A donor and its image at an impenetrable interface

Let r₁ and r₂ be the distances from z = −1 and z = 1 on the axis. An electron is kept to z > 0, with ψ = 0 on the boundary and H = −½∇² − 0.5/r₁ − 1/r₂ (its own image is neglected), in effective atomic units. Enclose E, the lowest level that is even in y, in the continuum (y, z) plane.

Bounds are rounded outwards (lower ones down, upper ones up), as are the least and greatest ratios before they are added. Gaps come from the printed numbers.

Removing the wall and merging the charges gives E ≥ −9/2. Dropping the image and moving the wall up to the nucleus instead gives E ≤ −2/9.

With ξ, η = (r₁ ± r₂)/2 and ψ = f(ξ)g(η), 2r₁r₂(H − ε)ψ/ψ = α(ξ) + β(η), where
  αf = (1 − ξ²)f″ − ξf′ − (2εξ² + 3ξ)f,
  βg = (η² − 1)g″ + ηg′ + (2εη² − η)g.
For positive f and g that vanish at the wall, min α + min β ≥ 0 proves E ≥ ε, and max α + max β ≤ 0 proves E ≤ ε, since (H − ε)ψ/ψ then has one sign (Barta). Write ε = −p²/2. Put t = (ξ − 1)/(ξ + 1) in f and η = 1 − t in g, with derivatives in t from now on. The form f = e^(−pξ)(ξ + 1)^σ u(t), with σ = 1.5/p − 0.5, keeps α bounded. When a quotient's numerator and denominator are expanded in t^j(1 − t)^(n − j), it is a weighted mean of the ratios of their coefficients.

At p = 2.08:
  676αu = −(676t − 1352t² + 676t³)u″ − (338 − 6677.32t + 715t²)u′ + (2227.9764 + 41.6875t)u,
  u = 1,
  α = (2227.9764 + 41.6875t)/676,
  with ratios 2227.9764/676 ≈ 3.2958, 2269.6639/676 ≈ 3.3575.
  βg = −(2t − t²)g″ − (1 − t)g′ − (5.3264 − 9.6528t + 4.3264t²)g, and a finite β needs g″(1) = 0,
  g = (1 − t)(38 − 40t + 33t² − 14t³ + 4t⁴) = 38 − 78t + 73t² − 47t³ + 18t⁴ − 4t⁵,
  β = (−124.4032 + 141.8624t − 167.2864t² + 198.168t³ − 199.216t⁴ + 99.1808t⁵ − 17.3056t⁶)/(38 − 40t + 33t² − 14t³ + 4t⁴),
  with ratios −124.4032/38 ≈ −3.2738, −604.5568/188 ≈ −3.2157, −1324.0224/403 ≈ −3.2854, −1540.4176/478 ≈ −3.2226, −1055.8544/330 ≈ −3.1996, −411/126 ≈ −3.2619, −69/21 ≈ −3.2857.
Since 3.295 − 3.286 > 0, E ≥ −2.1632.

At p = 2.04:
  578αu = −(578t − 1156t² + 578t³)u″ − (289 − 5600.48t + 595t²)u′ + (1782.5248 + 36t)u,
  u = 25 − t,
  α = (44852.12 − 6483.0048t + 559t²)/[578(25 − t)],
  with ratios 44852.12/14450 ≈ 3.1040, 83221.2352/28322 ≈ 2.9384, 38928.1152/13872 ≈ 2.8062.
  βg = −(2t − t²)g″ − (1 − t)g′ − (5.1616 − 9.3232t + 4.1616t²)g,
  g = (1 − t)(18 − 19t + 16t² − 7t³ + 2t⁴) = 18 − 37t + 35t² − 23t³ + 9t⁴ − 2t⁵,
  β = (−55.9088 + 55.888t − 59.6352t² + 80.3728t³ − 92.1712t⁴ + 47.7776t⁵ − 8.3232t⁶)/(18 − 19t + 16t² − 7t³ + 2t⁴),
  with ratios −55.9088/18 ≈ −3.1060, −279.5648/89 ≈ −3.1412, −618.8272/191 ≈ −3.2399, −717.464/227 ≈ −3.1606, −488.616/157 ≈ −3.1122, −190/60 ≈ −3.1667, −32/10 ≈ −3.2000.
Since 3.104 − 3.106 < 0, E ≤ −2.0808.

Polynomials fitted to flatten α and β do better, and are checked exactly. Numerical solutions guide the fits and each ε. The ranges are taken at ε ≈ E, and gaps are relative to the free level's binding 2 for charge 1. Degree 2 was dropped as too coarse.
degree | range of α | range of β | lower | upper | relative gap | seconds
3 | 6.8e-6 | 0.55 | −2.52 | −1.78 | 0.37 | 0.2
4 | 6.1e-7 | 0.30 | −2.31 | −1.95 | 0.18 | 0.2
6 | 7.5e-9 | 0.0059 | −2.1254 | −2.1190 | 0.0032 | 0.1
8 | 1.4e-10 | 1.2e-4 | −2.12231 | −2.12217 | 7.0e-5 | 0.1
11 | 5.7e-13 | 5.5e-7 | −2.12223882 | −2.12223822 | 3.0e-7 | 0.2
α and β approach the separation constants 3.194 and −3.194 (uncertified).

Varying the nucleus's z:
nucleus's z | lower | upper
0.7 | −1.9507 | −1.9506
0.9 | −2.0905 | −2.0904
1 | −2.1223 | −2.1222
1.4 | −2.1508 | −2.1507